Weighted cluster bounds for the Hubbard model with exchange on a chain with pentagons and four sites per cell at n = 1

Spin-½ electrons move on an infinite one-dimensional lattice with sites A, B, C and D in each cell. Each cell's bonds, with the far end's cell offset in brackets, are of four types:
  α: A–C, A–C(1)
  β: A–D
  γ: B–C
  δ: B–B(1)
Coordination numbers are 3 for A, B and C, and 1 for D.

  H = Σ_bonds [−t T_ij + J S_i·S_j] + Σ_sites U d_i,

with T_ij = Σ_σ (c†_iσ c_jσ + h.c.), n_i = n_i↑ + n_i↓, d_i = n_i↑ n_i↓ and S_i the spin at i. Here t = 1, J = 0.4 and U = 12. There is n = 1 electron per site, and e is the ground-state energy per site. How well do clusters of 2 to 7 sites bound e from below?

Bounds are rounded outwards (lower ones down, upper ones up), and levels are rounded down unless marked “about”. Unless stated otherwise, gaps and percentages come from the printed numbers.

Single bonds. Sharing each site's terms equally among its bonds writes H − μ Σ n_i, with μ = 6, as a sum of two-site operators h.
  α, 2 per cell (1 = A, 2 = C): h = −T_12 + 0.4 S_1·S_2 + 4(d_1 + d_2) − 2(n_1 + n_2). With N = 0 to 4 electrons the lowest levels are 0, −3, −5.0865, −3 and 0.
  β, 1 per cell (1 = A, 2 = D): h = −T_12 + 0.4 S_1·S_2 + 4 d_1 + 12 d_2 − 2 n_1 − 6 n_2. The levels are 0, −4 − √5 ≥ −6.2361, −8.7568, −4 − √5 ≥ −6.2361 and 0.
  γ, 1 per cell (1 = B, 2 = C): the same h as α.
  δ, 1 per cell (1 = B, 2 = B): the same h as α.
A cell has ⟨Σ n_i⟩ = 4, so e ≥ [2 × (−5.0865) − 8.7568 − 5.0865 − 5.0865 + 6 × 4]/4 = −1.2757.

Upper bounds come from trial states. Uncorrelated sites, filled at random so as to minimize just the on-site terms, have energy 0. A Hartree–Fock state (local spins up to 0.49, a net spin of 0.09 per site) gives e ≤ −0.2973. Matrix-product states of bond dimension 16, 40 and 100 give e ≤ −0.4016, −0.4109 and −0.4117. A gap is the distance from a lower bound to −0.4117, relative to the energy 0.4117 gained over the uncorrelated sites.

Anderson's clusters. Averaging a ground state over the lattice's symmetries keeps its energy and gives equivalent terms equal means. So if a cluster operator h has the same total coefficient, for each type of term, as one cell of H − μ Σ n_i, then 4e − 4μ = ⟨h⟩, which is at least the lowest level λ of h over all sectors of particle number and Sᶻ. Each bound has its own best μ, and a cluster's means refer to a mixture of the lowest states of h with the right density. Several clusters (I, II, …) may share h, and then their λ add. In equal sharing, each of them counts once for every symmetric copy that it has per cell. The table gives the lower bound on e when each total is shared equally, and when the shares are optimized. Sites are named by position, so B1 is site B of cell 1.
row | sites | shape | bonds | largest sector | equal weights | optimized | gap | seconds
(a) | A0 B0 C0; A0 C0 D0; B0 C0 B1 | path; path; path | 1α 1γ; 1α 1β; 1γ 1δ | 9 | −0.8602 | −0.7560 | 84% | 0.3
(b) | A0 B0 C0 D0; B0 B1 C1 B2; A0 C0 A1 C1 | path; star; path | 1α 1β 1γ; 1γ 2δ; 3α | 36 | −0.7770 | −0.6116 | 49% | 0.4
(c) | A0 B0 C0 D0 B1; A0 C0 D0 A1 C1; A0 B0 B1 C1 B2 | path; tree; tree | 1α 1β 1γ 1δ; 3α 1β; 1α 1γ 2δ | 100 | −0.6739 | −0.5190 | 26% | 2
(d) | A0 B0 C0 D0 B1 C1; A0 B0 A1 B1 C1 B2 | 5-ring, one dangling site; tree | 2α 1β 2γ 1δ; 2α 1γ 2δ | 400 | −0.6044 | −0.4687 | 14% | 1
(e) | A0 B0 C0 D0 A1 B1 C1; A0 B0 C0 D0 B1 C1 B2 | 5-ring, two dangling sites; 5-ring, two dangling sites | 3α 1β 2γ 1δ; 2α 1β 2γ 2δ | 1225 | −0.5494 | −0.4541 | 10% | 12
Optimized, (c) with 5 sites beats every equal-weight row.

Number the sites as listed, from 1. Row (d) has bonds α 13 16, β 14, γ 23 56, δ 25 in I and α 15 35, γ 45, δ 24 46 in II. In its certificate, at μ = 6, h is the sum over rows of the coefficient times the average of the operators.
operators | equal share | mean at equal shares (uncertified) | optimized coefficient, rounded
T_ij on α bonds, total −2:
  I: T_13, T_16 | 1/2 | 0.29 | −1.08
  II: T_15, T_35 | 1/2 | 0.63 | −0.92
T_ij on γ bonds, total −1:
  I: T_23, T_56 | 2/3 | 0.70 | −0.05
  II: T_45 | 1/3 | 0.31 | −0.95
T_ij on δ bonds, total −1:
  I: T_25 | 1/3 | 0.39 | 0
  II: T_24, T_46 | 2/3 | 0.68 | −1
d_i on A, total 12:
  I: d_1 | 1/3 | 0.04 | 10.88
  II: d_1, d_3 | 2/3 | 0.02 | 1.12
d_i on B, total 12:
  I: d_2, d_5 | 2/5 | 0.03 | −0.47
  II: d_2, d_6 | 2/5 | 0.02 | 0.98
  II: d_4 | 1/5 | 0.05 | 11.49
d_i on C, total 12:
  I: d_3, d_6 | 2/3 | 0.02 | 0.17
  II: d_5 | 1/3 | 0.04 | 11.83
S_i·S_j on α bonds, total 0.8:
  I: S_1·S_3, S_1·S_6 | 1/2 | −0.10 | 1.12
  II: S_1·S_5, S_3·S_5 | 1/2 | −0.45 | −0.32
S_i·S_j on γ bonds, total 0.4:
  I: S_2·S_3, S_5·S_6 | 2/3 | −0.64 | 0.56
  II: S_4·S_5 | 1/3 | −0.16 | −0.16
S_i·S_j on δ bonds, total 0.4:
  I: S_2·S_5 | 1/3 | −0.16 | 0.33
  II: S_2·S_4, S_4·S_6 | 2/3 | −0.44 | 0.07
n_i on A, total −6:
  I: n_1 | 1/3 | 1.00 | −5.44
  II: n_1, n_3 | 2/3 | 1.00 | −0.56
n_i on B, total −6:
  I: n_2, n_5 | 2/5 | 1.00 | 0.24
  II: n_2, n_6 | 2/5 | 1.00 | −0.49
  II: n_4 | 1/5 | 1.00 | −5.75
n_i on C, total −6:
  I: n_3, n_6 | 2/3 | 1.00 | −0.08
  II: n_5 | 1/3 | 1.00 | −5.92
The terms that leave no choice add −T_14 + 12 d_4 + 0.4 S_1·S_4 − 6 n_4 on I.
With 0, 1, 2, … electrons the lowest levels are about 0.00, −6.79, −12.17, −12.50, −12.635, −12.669, −12.669, −12.664, −12.625, −12.48, −12.15, −6.77, 0.02 on I; 0.00, −6.86, −12.03, −12.46, −12.82, −13.01, −13.210, −13.01, −12.82, −12.46, −12.03, −6.87, −0.02 on II. The proved minima give e ≥ [−12.6692 − 13.2098 + 6 × 4]/4 ≥ −0.4698. A separate certificate, not shown, has less rounded coefficients, and its own minima over all particle numbers give −0.4687. Equal weights let ⟨S_4·S_5⟩ in II exceed ⟨S_2·S_3⟩ in I by 0.48, and the optimum brings both to about −0.28.

Reweighting (d) gains 0.1357, or 70% of its gap at equal weights. By the unrounded bounds of separate runs, reweighting only S_i·S_j gives 40% of that gain, only T_ij gives 17%, only d_i gives 6% and only n_i gives under 1%. Reweighting all but S_i·S_j gives 84%, all but T_ij gives 77%, all but d_i gives 41% and all but n_i gives 55%.

The gap 0.0570 of (d) splits among the terms of H by the difference of their uncertified means:
term | coefficient per site | mean in the bound | in the best trial state | part of the gap
T_ij on α bonds | −0.5 | 0.4425 | 0.2683 | 0.087
T_ij on β bonds | −0.25 | 0.4574 | 0.5465 | −0.022
T_ij on γ bonds | −0.25 | 0.3783 | 0.4704 | −0.023
T_ij on δ bonds | −0.25 | 0.5251 | 0.2877 | 0.059
d_i on A | 3 | 0.0273 | 0.0208 | −0.020
d_i on B | 3 | 0.0289 | 0.0203 | −0.026
d_i on C | 3 | 0.0245 | 0.0197 | −0.014
d_i on D | 3 | 0.0099 | 0.0110 | 0.003
S_i·S_j on α bonds | 0.2 | −0.3316 | −0.1791 | 0.031
S_i·S_j on β bonds | 0.1 | −0.4399 | −0.6122 | −0.017
S_i·S_j on γ bonds | 0.1 | −0.2773 | −0.4883 | −0.021
S_i·S_j on δ bonds | 0.1 | −0.4083 | −0.2099 | 0.020

Result: −0.4541 ≤ e ≤ −0.4117, a gap of 10%. The lower bound comes from row (e), by a separate certificate that is not shown. The best mean-field energy found, −0.2973, is too high by 0.1144 to 0.1568.